The vertical singlet–triplet gap of FCBr, by partitioning

FCBr lies in the yz plane, with z pointing from C to Br and F on the +y side. It has F–C = 1.28 Å, C–Br = 1.95 Å and ∠FCBr = 107°. Ĥ is the Coulomb Hamiltonian of 18 electrons (32 more are frozen) in 11 orbitals: 13a′² 14a′² 15a′² 16a′² 5a″² 17a′² 18a′² 6a″² 19a′² of Hartree–Fock (RHF) in cc-pVDZ, and the lowest 2 of the 3 virtual combinations closest to the STO-3G space. Its rounded integrals define a finite-basis problem, not the continuum one. Energies are in mEh, with totals counted from E(RHF) = −2709.590 Eh. The Fock levels are 13a′ −1743 (82% on F), 14a′ −1072 (70% on Br), 15a′ −924 (62% on F), 16a′ −786 (85% on F), 5a″ −763 (89% on F), 17a′ −655 (51% on C), 18a′ −451 (77% on Br), 6a″ −448 (94% on Br), 19a′ −408 (54% on Br), 7a″ 116 (85% on C) and 20a′ 242 (58% on C). Percentages are uncertified weights of orbitals on atoms and, below, of vectors in excitations i → a of the RHF determinant (only the largest are listed). The active orbitals are then relaxed to minimize the mean energy of the two states below (CASSCF), and keep their names.

Bound G = E(triplet) − E(singlet) between the lowest states of each spin in these orbitals (labels in Cs), from growing sets of perturbatively selected configurations. Bounds are rounded outwards. Widths are taken from the printed bounds; other table entries, intermediate steps and diagnostics use unrounded values.

As an exception, the bounds on G come from the printed bounds on the two energies. The Ritz bound U is rounded up.

Each set starts from the heaviest configuration in its spin's lowest state, as found by an untimed diagonalization. The kept configurations give a Ritz bound U, with residual r. Replacing Ĥ's block among the others by anything smaller gives a lower bound, as a small Schur complement. Two choices are a flat floor q, and a scaled diagonal U + κ(D − U), with D each configuration's mean energy. The best q and κ are found from that whole block, and proved by Cholesky factorizations. For small r, the scaled bound is usually about U − e₂/κ, where e₂ = Σr²/(D − U) is the second-order correction.

The singlet (642 ¹A′ states) starts from RHF's occupations. Its largest second-order terms are 5.08 (19a′² → 20a′²), 4.83 (6a″ 19a′ → 7a″ 20a′) and 3.55 (17a′² → 20a′²). With a residual norm of 230.78 and q = 155, the flat bound is 78.72 − √(76.28² + 230.78²) ≈ −164.4.
kept | ms | U | ‖r‖ | q | flat bound | e₂ | κ | scaled bound | state that limits κ
1 | 130 | 2.5 | 231 | 155 | −164.4 | 52.6 | 0.34 | −111.0 | 56% 6a″ → 7a″
6 | 120 | −8.2 | 206 | 197 | −138.9 | 38.2 | 0.39 | −91.0 | 44% 18a′ 19a′ → 7a″²
17 | 110 | −29.5 | 158 | 282 | −99.1 | 18.9 | 0.41 | −73.8 | 39% 18a′ 19a′ → 7a″²
53 | 130 | −45.0 | 90.3 | 351 | −74.0 | 4.60 | 0.53 | −55.0 | 22% 18a′² 19a′ → 7a″² 20a′
131 | 150 | −49.2 | 41.2 | 803 | −51.5 | 0.700 | 0.60 | −50.5 | 15% 16a′ 17a′ 18a′ → 7a″² 20a′
289 | 220 | −49.92 | 15.7 | 1011 | −50.19 | 0.0860 | 0.69 | −50.07 | 9.1% 15a′ 16a′² 17a′ → 7a″² 20a′²
With 131 kept, the scaled bound is 0.48 under the uncertified −50.024, and the flat one 1.5. Plain U − e₂ is no bound: with 6 kept it gives −46.4, above that −50.024.

The triplet (744 ³A″ states) starts from 19a′ → 7a″. Its largest second-order terms are 53.5 (18a′ → 7a″), 31.7 (17a′ → 7a″) and 24.2 (18a′ 19a′ → 7a″ 20a′). With a residual norm of 280.76 and q = 117, the flat bound is 112.49 − √(4.51² + 280.76²) ≈ −168.4.
kept | ms | U | ‖r‖ | q | flat bound | e₂ | κ | scaled bound | state that limits κ
1 | 190 | 108.0 | 281 | 117 | −168.4 | 179 | 0.05 | −154.7 | 79% 18a′ → 7a″
6 | 170 | 39.4 | 198 | 254 | −80.9 | 35.9 | 0.37 | −43.2 | 41% 6a″ 19a′ → 7a″²
18 | 200 | 23.5 | 157 | 255 | −90.7 | 17.7 | 0.46 | −14.8 | 24% 18a′ 6a″ 19a′ → 7a″² 20a′
60 | 190 | 11.0 | 101 | 262 | −103.2 | 6.14 | 0.56 | −1.2 | 49% 6a″ → 20a′
149 | 220 | 5.6 | 55.3 | 272 | −26.1 | 1.50 | 0.60 | 2.8 | 29% 6a″ → 20a′
335 | 430 | 4.06 | 17.6 | 286 | 1.80 | 0.117 | 0.65 | 3.87 | 27% 6a″ → 20a′
With 149 kept, the scaled bound is 1.1 under the uncertified 3.938, and the flat one 30. Plain U − e₂ is no bound: with 18 kept it gives 5.8, above that 3.938. Ignoring the signs outside the kept 149, as Gershgorin's discs do, would cut κ from 0.60 to −0.31.

Factorizations show that no other symmetry of either spin in this space falls below its bound. Row by row, with the better lower bound, G lies in [−157.2, 219.0], [−35.0, 130.4], [14.7, 97.3], [43.8, 66.0], [52.0, 56.1] and [53.79, 54.13]. The last is [1.4637, 1.4730] eV, with a width of 0.63% of the uncertified |G| = 53.96 mEh. In this space the singlet is lower, as row 3 is the first to show.

Varying ∠FCBr, with new orbitals and about 45% kept:
∠FCBr | singlet | energy | triplet | energy | G
90° | ¹A′, 93% RHF's occupations | [−28.893, −28.795] | ³A″, 75% 18a′ → 7a″ | [41.98, 42.13] | [70.775, 71.023]
107° | ¹A′, 93% RHF's occupations | [−50.07, −49.92] | ³A″, 74% 19a′ → 7a″ | [3.87, 4.06] | [53.79, 54.13]
130° | ¹A′, 92% RHF's occupations | [−25.25, −25.06] | ³A″, 85% 19a′ → 7a″ | [−3.64, −3.45] | [21.42, 21.80]
150° | ¹A′, 88% RHF's occupations | [25.07, 25.30] | ³A″, 89% 19a′ → 7a″ | [13.78, 13.95] | [−11.52, −11.12]
170° | ¹A′, 63% RHF's occupations | [90.58, 90.81] | ³A″, 88% 19a′ → 7a″ | [47.53, 47.70] | [−43.28, −42.88]

So G falls at each step from 90° to 170°, and it has opposite signs at 130° and 150°.